The second electron miniband of a CdTe/CdMgTe superlattice with five layers in 11.8 nm

At zero in-plane momentum, an electron's envelope u(z) has H = −(d/dz) p (d/dz) + V, with p = (38.1/m) meV nm² for a relative mass m. These model layers repeat without end:

layer | material | d (nm) | V (meV) | m
1 | Cd0.7Mg0.3Te | 2 | 360 | 0.12
2 | CdTe | 3.5 | 0 | 0.1
3 | Cd0.7Mg0.3Te | 0.8 | 360 | 0.12
4 | CdTe | 3.5 | 0 | 0.1
5 | Cd0.9Mg0.1Te | 2 | 120 | 0.11

Enclose miniband 2 for all Bloch vectors, in meV.

All bounds are rounded outwards (lower ones down, upper ones up). Widths, gaps and percentages come from the printed bounds.

A free (Neumann) cut lets u jump, so it can only lower the levels. A hard (Dirichlet) one forces u = 0, and can only raise them. Neither leaves any dependence on the Bloch vector. Cutting all five interfaces leaves boxes with levels V + p(jπ/d)², from j = 0 if free and j = 1 if hard. Here p ≈ 317.5, 381, 317.5, 381, 346.4 and pπ²/d² ≈ 783, 307, 4896, 307, 855. Rounded outwards, the free levels start 0, 0, 120 and the hard ones 307, 307, 975.

Cutting through the middles of layers 1 and 3 leaves two wells.

between layers | lowest free levels ≥ | lowest hard levels ≤
1 and 3 | 71.9, 329.9 | 160.7, 642.8
3 and 1 | 62.6, 240.3 | 110.9, 375.8

Sorted, these put miniband 2 in [71.9, 160.7] and miniband 3 above 240.3, which proves a gap between them.

Each level is certified by a count. A layer's solution with end values u and w gives ⟨H − E⟩ = a(u² + w²) − 2buw, where q = √(|E − V|/p), a = pq cot qd and b = pq/sin qd (hyperbolic if E < V). Adding these forms gives an exact Schur complement, a cyclic matrix in which neighbouring interfaces couple by −b (the last by +b if u is antiperiodic). So the levels below E number Σ ⌊qd/π⌋, over layers with E > V, plus that matrix's negative pivots (Wittrick–Williams).

By Floquet theory the bottom of miniband 2 is the second antiperiodic level. At E = 118.5, with p and q unrounded in the later columns:

layer | E − V | q | qd | a | b
1 | −241.5 | 0.8721 | 1.744 | 294.354 | 99.839
2 | 118.5 | 0.5577 | 1.952 | −85.148 | 228.908
3 | −241.5 | 0.8721 | 0.698 | 459.277 | 366.414
4 | 118.5 | 0.5577 | 1.952 | −85.148 | 228.908
5 | −1.5 | 0.0658 | 0.132 | 174.181 | 172.683

From the interface before layer 1, the diagonal is 468.535, 209.206, 374.129, 374.129, 89.033 and the corner entry 172.683. These rounded entries have pivots 469, 188, 95.3, −1035, 0.20, of the same signs as the exact ones, so the count is 0 + 1 = 1 and the bottom is above 118.5.

The top of miniband 2 is the second periodic level. At E = 133.1:

layer | E − V | q | qd | a | b
1 | −226.9 | 0.8454 | 1.691 | 287.30 | 102.46
2 | 133.1 | 0.5911 | 2.069 | −122.41 | 256.31
3 | −226.9 | 0.8454 | 0.676 | 455.61 | 368.16
4 | 133.1 | 0.5911 | 2.069 | −122.41 | 256.31
5 | 13.1 | 0.1945 | 0.389 | 164.36 | 177.63

From the interface before layer 1, the diagonal is 451.66, 164.89, 333.20, 333.20, 41.95 and the corner entry −177.63. These rounded entries have pivots 452, 142, −131, 1371, −0.54, of the same signs as the exact ones, so the count is 0 + 2 = 2 and the top is below 133.1.

Bisecting on the same count gives the levels for each choice of cut:

cut at | bottom ≥ | top ≤ | excess over the last row's width | time
every interface | 0 | 307 | 2011% | –
every barrier | 71.9 | 160.7 | 511% | 0.2 s
middle of layer 1 only | 116.0 | 136.8 | 43% | 66 ms on average
middle of layer 2 only | 108 | 265 | 980% | –
middle of layer 3 only | 79.5 | 143.4 | 339% | –
middle of layer 4 only | 72 | 231 | 994% | –
middle of layer 5 only | 114.4 | 148.7 | 136% | –
no cut | 118.51 | 133.05 | – | 59 ms

The free cut in layer 3 loses about 39 at the bottom. Adding γu² just after it and subtracting γu² just before it changes nothing in the uncut crystal, but makes the bound 112.25 at γ = −350, 118.51 at γ = −700 and 114.13 at γ = −1400 meV nm. These γ are chosen from the uncut crystal's edge state, as about half, once and twice its p(du/dz)/u ≈ −704 there.

With no cut, the bottom is also at most 118.52 and the top at least 133.04, so the width lies in [14.52, 14.54]. Miniband 1 ends in [72.17, 72.18], so the gap below lies in [46.33, 46.35]. Miniband 3 starts in [266.42, 266.43], so the gap above lies in [133.37, 133.39].